At which order in the interaction does each density-matrix bound fail? Thymine (C₅H₆N₂O₂), (8e, 8o)

The model geometry is Cs, with these bond lengths in Å: C1–C2 1.49; C2–C3 1.34; C2–C5 1.46; C3–N1 1.37; C4–N1 1.38; C4–O1 1.21; C4–N2 1.37; C5–N2 1.39; C5–O2 1.21; C1–H1 1.09; C1–H2, C1–H3 1.09; C3–H4 1.08; N1–H5 1.01; N2–H6 1.01. Angles: C3–C2–C1 124°, C5–C2–C1 117°, N1–C3–C2 122°, N2–C5–C2 114°, O2–C5–C2 126°, O1–C4–N1 123°, H1–C1–C2 111°, H2–C1–C2 110°, H4–C3–C2 122°, H5–N1–C3 121°, H6–N2–C5 116°. Dihedrals: H2–C1–C2–C3 121°, N1–C3–C2–C1 180°, N2–C5–C2–C1 180°, O2–C5–C2–C1 0°, C4–N1–C3–C2 0°, O1–C4–N1–C3 180°, C3–C2–C1–H1 0°, C5–C2–C1–H1 180°, H4–C3–C2–C1 0°, H5–N1–C3–C2 180°, H6–N2–C5–C2 180°. H is the Coulomb Hamiltonian of 8 electrons in the 8 active orbitals of a ¹A′ CASSCF/6-31G solution, with 29 inner orbitals (26 a′, 3 a″) kept full. The orbitals listed are the canonical Hartree–Fock orbitals of this H. This finite model is defined by its integrals in double precision, and its lower bounds say nothing about the continuum.

Orbitals (Cs labels; main atomic weights):
1 (a′): σ(C4–N2); N2 2p 46%, C4 2p 28%
2 (a″): π(C–O, C–C); O2 2p 27%, O1 2p 25%, C5 2p 19%
3 (a″): π(C–O); O1 2p 43%, O2 2p 31%
4 (a″): π(C2–C3); C2 2p 44%, C3 2p 33%
5 (a″): π*(C2–C3); C3 2p 44%, C2 2p 23%, C5 2p 12%
6 (a″): π*(C–O, C–C); C4 2p 30%, C5 2p 23%, O1 2p 15%
7 (a″): π*(C–C, C–N, C–O); C4 2p 24%, C5 2p 21%, C2 2p 10%
8 (a′): σ*(C4–N2); C4 2p 29%, N2 2p 27%, C4 2s 23%

The determinant Φ with occupations |22220000⟩ lies at −451.2974 hartree. E is H's lowest singlet eigenvalue, in millihartree (mEh) from there, and −E will be called the correlation energy. Now let F be Φ's Fock operator and H(λ) = F + λ(H − F), with integrals again in double precision. E(λ) is its lowest singlet eigenvalue minus ⟨Φ|H(λ)|Φ⟩. How do the lower bounds on E(λ)/λ² depend on λ?

Energy bounds are rounded outwards (lower ones down, upper ones up). The gaps and percentages that follow come from the printed numbers, and are rounded up where marked ≤.

⟨H⟩ is linear in the one- and two-electron density matrices (the moments), so its minimum under conditions that every state obeys is a lower bound, here certified in interval arithmetic. The minimizing moments are called the optimum. With annihilators a, occupations n = a†a and their total N, ⟨B†B⟩ ≥ 0 for any linear combination B of monomials aa (D), a†a† (Q) or a†a (G). For aaa (T1) or a†aa (T2), the three-electron terms cancel in ⟨B†B + BB†⟩ ≥ 0. The moments are spin-invariant, and obey the sum rules ⟨X(N − 8)⟩ = ⟨XS_z⟩ = 0 for X = 1 or a†a.

The orbital energies are −898, −548, −483, −386, 164, 295, 446, 723 mEh. As λ → 0, E/λ² tends to the MP2 energy. In it, moving electrons i,j → a,b gives −c(x² + y² − xy)/Δ, with the repulsion integrals x = (i,a|j,b) and y = (i,b|j,a), the rise Δ in orbital energies, and c = 1, 2 or 4 orderings of the indices. The largest terms are:
1,1 → 8,8: (1,8|1,8) = 181, so −181²/3242 = −10.1
2,3 → 6,7: (2,6|3,7) = −65 and (2,7|3,6) = −60, so −4×(65² + 60² − 65×60)/1772 = −8.9
4,4 → 5,5: (4,5|4,5) = 95, so −95²/1100 = −8.2
3,3 → 6,6: (3,6|3,6) = 83, so −83²/1556 = −4.4
2,2 → 6,6: (2,6|2,6) = 70, so −70²/1686 = −2.9
2,3 → 5,6: (2,5|3,6) = −31 and (2,6|3,5) = −32, so −4×(31² + 32² − 31×32)/1490 = −2.7
3,3 → 7,7: (3,7|3,7) = 66, so −66²/1858 = −2.3
From unrounded integrals, all terms add up to −61.04 (uncertified).

Bounds on E/λ², from above by the numerically exact full-CI state Ψ, with each gap as a share of that correlation energy. Pauli caps each spin orbital at one electron, and – was not solved. At λ = 2, the lowest state is no longer one that resembles Φ.
λ | weight of Φ | upper | D+Pauli | DQ | DG | DQG | DQG+T1 | DQG+T1+T2
1/32 | 0.99996 | −61.800 | −81984 (132560%) | −181.0 (193%) | −64.14 (3.8%) | −63.751 (3.2%) | −62.218 (0.68%) | –
1/16 | 0.99985 | −62.579 | −41055 (65505%) | −180.2 (188%) | −64.95 (3.8%) | −64.554 (3.2%) | −62.993 (0.66%) | –
1/8 | 0.9994 | −64.2006 | −20587 (31967%) | −178.8 (179%) | −66.63 (3.8%) | −66.23 (3.2%) | −64.607 (0.63%) | −64.2008 (≤ 0.00032%)
1/4 | 0.9971 | −67.7152 | −10351 (15186%) | −177.1 (162%) | −70.30 (3.8%) | −69.87 (3.2%) | −68.119 (0.60%) | −67.7162 (0.0015%)
1/2 | 0.9853 | −76.0723 | −5237 (6784%) | −177.0 (133%) | −79.14 (4.0%) | −78.55 (3.3%) | −76.518 (0.59%) | −76.0775 (0.0068%)
1 | 0.896 | −100.9060 | −2729 (2604%) | −544 (439%) | −106.05 (5.1%) | −104.57 (3.6%) | −101.675 (0.76%) | −100.9511 (0.045%)
2 | 0.001 | −219.323 | −1683 (667%) | −1258 (474%) | −233.41 (6.4%) | −227.22 (3.6%) | −221.261 (0.88%) | −220.069 (0.34%)
−1/2 | 0.9936 | −51.0691 | −7513 (14611%) | −274 (437%) | −53.27 (4.3%) | −52.839 (3.5%) | −51.599 (1.0%) | −51.0727 (0.0070%)
−1 | 0.981 | −43.9786 | −4087 (9193%) | −1733 (3841%) | −46.31 (5.3%) | −45.852 (4.3%) | −44.730 (1.7%) | −43.9947 (0.037%)
seconds at λ = 1 | – | – | 0.2 | 0.3 | 0.5 | 0.6 | 1.2 | 8.1

If a gap in E goes as λᵖ, then doubling λ multiplies the gap in E/λ² by 2ᵖ⁻².
conditions | λ | p
D+Pauli | 1/32 to 1/16 | 2 + log₂(40992.421/81922.2) = 1.0
DQ | 1/32 to 1/16 | 2 + log₂(117.621/119.2) = 2.0
DG | 1/32 to 1/16 | 2 + log₂(2.371/2.34) = 2.0
DQG | 1/32 to 1/16 | 2 + log₂(1.975/1.951) = 2.0
DQG+T1 | 1/32 to 1/16 | 2 + log₂(0.414/0.418) = 2.0
DQG+T1+T2 | 1/2 to 1 | 2 + log₂(0.0451/0.0052) = 5.1
To judge by these couplings: D+Pauli fails already at first order; DQ, DG, DQG and DQG+T1 get the second-order (MP2) term wrong; DQG+T1+T2 has an error that falls much faster than λ².

An eigenvalue is the least value of a condition's mean square over B with coefficients of norm 1. These are uncertified, like the moments below (– if above −10⁻⁵).
λ | 1/8 | 1/4 | 1/2 | 1 | 2 | −1/2 | −1
G at the DQ optimum | −0.0068 | −0.026 | −0.093 | −3.0 | −3.0 | −0.13 | −3.0
T1 at the DQG optimum | −0.00004 | −0.00017 | −0.00075 | −0.0054 | −0.15 | −0.00099 | −0.0040
T2 at the DQG optimum | −0.00007 | −0.00031 | −0.0013 | −0.0079 | −0.20 | −0.0023 | −0.0086

At λ = 1/4, the DQ optimum violates G, for example on orbital 8 [σ*(C4–N2)]. For B = a†₈↑a₈↓, B†B = (1−n₈↑)n₈↓ = n₈↓ − n₈↑n₈↓ has the rounded mean 0.0000 in Ψ, but −0.0020 in that optimum.

At λ = 1/4, the DQG optimum violates T1, for example on orbitals 1 [σ(C4–N2)], 3 [π(C–O)], 4 [π(C2–C3)] and 8 [σ*(C4–N2)]. Take B₁ = a₈↓a₃↑a₁↑ and B₂ = a₈↑a₄↓a₁↑ (braces are anticommutators).
rounded mean of | Ψ | DQG
{B₁†, B₁} = n₁↑n₃↑n₈↓ + (1−n₁↑)(1−n₃↑)(1−n₈↓) = 1 − n₁↑ − n₃↑ − n₈↓ + n₁↑n₃↑ + n₁↑n₈↓ + n₃↑n₈↓ | 0.000015 | 0.000008
{B₂†, B₂} = n₁↑n₄↓n₈↑ + (1−n₁↑)(1−n₄↓)(1−n₈↑) | 0.000002 | 0.000001
{B₁†, B₂} = [n₁↑ + (1−n₁↑)]a†₃↑a†₈↓a₈↑a₄↓ = a†₃↑a†₈↓a₈↑a₄↓ | 0.000000 | 0.000034
In the last column the cross term's size exceeds the Cauchy–Schwarz limit √(0.000008×0.000001) = 0.000003. For B = B₁ − B₂, ⟨B†B + BB†⟩ = 0.000008 + 0.000001 − 2×0.000034 = −0.000059, against 0.000017 in Ψ.

At λ = 2, the DQ optimum violates G, for example on orbitals 1 [σ(C4–N2)], 4 [π(C2–C3)], 5 [π*(C2–C3)] and 8 [σ*(C4–N2)]. Take B₁ = a†₁↑a₄↓ and B₂ = a†₈↑a₅↓.
rounded mean of | Ψ | DQ
B₁†B₁ = (1−n₁↑)n₄↓ = n₄↓ − n₁↑n₄↓ | 0.040 | 0.144
B₂†B₂ = n₅↓(1−n₈↑) = n₅↓ − n₅↓n₈↑ | 0.543 | 0.087
B₁†B₂ = a†₄↓a₁↑a†₈↑a₅↓ = a†₄↓a†₈↑a₅↓a₁↑ | −0.013 | 0.682
In the last column the cross term's size exceeds the Cauchy–Schwarz limit √(0.144×0.087) = 0.112. For B = B₁ − B₂, ⟨B†B⟩ = 0.144 + 0.087 − 2×0.682 = −1.133, against 0.609 in Ψ.

At λ = 2, the DQG optimum violates T1, for example on orbitals 5 [π*(C2–C3)], 6 [π*(C–O, C–C)] and 7 [π*(C–C, C–N, C–O)]. Take B₁ = a₆↑a₅↓a₅↑ and B₂ = a₇↑a₅↓a₅↑.
rounded mean of | Ψ | DQG
{B₁†, B₁} = n₅↑n₅↓n₆↑ + (1−n₅↑)(1−n₅↓)(1−n₆↑) = 1 − n₅↑ − n₅↓ − n₆↑ + n₅↑n₅↓ + n₅↑n₆↑ + n₅↓n₆↑ | 0.122 | 0.164
{B₂†, B₂} = n₅↑n₅↓n₇↑ + (1−n₅↑)(1−n₅↓)(1−n₇↑) | 0.095 | 0.056
{B₁†, B₂} = [n₅↑n₅↓ − (1−n₅↑)(1−n₅↓)]a†₆↑a₇↑ = −(1 − n₅↑ − n₅↓)a†₆↑a₇↑ | 0.070 | 0.120
In the last column the cross term's size exceeds the Cauchy–Schwarz limit √(0.164×0.056) = 0.096. For B = B₁ − 2B₂, ⟨B†B + BB†⟩ = 0.164 + 4×0.056 − 4×0.120 = −0.092, against 0.222 in Ψ.

At λ = −1, the DG optimum violates Q, for example on orbitals 1 [σ(C4–N2)], 3 [π(C–O)], 5 [π*(C2–C3)] and 8 [σ*(C4–N2)]. Take B₁ = a†₈↑a†₈↓, B₂ = a†₃↑a†₅↓ and B₃ = a†₁↑a†₁↓.
rounded mean of | Ψ | DG
B₁†B₁ = (1−n₈↑)(1−n₈↓) = 1 − n₈↑ − n₈↓ + n₈↑n₈↓ | 0.9978 | 0.9973
B₂†B₂ = (1−n₃↑)(1−n₅↓) = 1 − n₃↑ − n₅↓ + n₃↑n₅↓ | 0.0047 | 0.0027
B₃†B₃ = (1−n₁↑)(1−n₁↓) = 1 − n₁↑ − n₁↓ + n₁↑n₁↓ | 0.0018 | 0.0018
B₁†B₂ = a₈↓a₈↑a†₃↑a†₅↓ = a†₃↑a†₅↓a₈↓a₈↑ | 0.0000 | 0.0001
B₁†B₃ = a₈↓a₈↑a†₁↑a†₁↓ = a†₁↑a†₁↓a₈↓a₈↑ | 0.0424 | 0.0435
B₂†B₃ = a₅↓a₃↑a†₁↑a†₁↓ = a†₁↑a†₁↓a₅↓a₃↑ | 0.0000 | 0.0014
For B = B₁ + 7B₂ − 17B₃, the last column gives ⟨B†B⟩ = 0.9973 + 49×0.0027 + 289×0.0018 + 14×0.0001 − 34×0.0435 − 238×0.0014 = −0.1610, against 0.3067 in Ψ.

The DQ gap is 86 times the DG gap with repulsion (λ = 1), and 724 times it with attraction (λ = −1).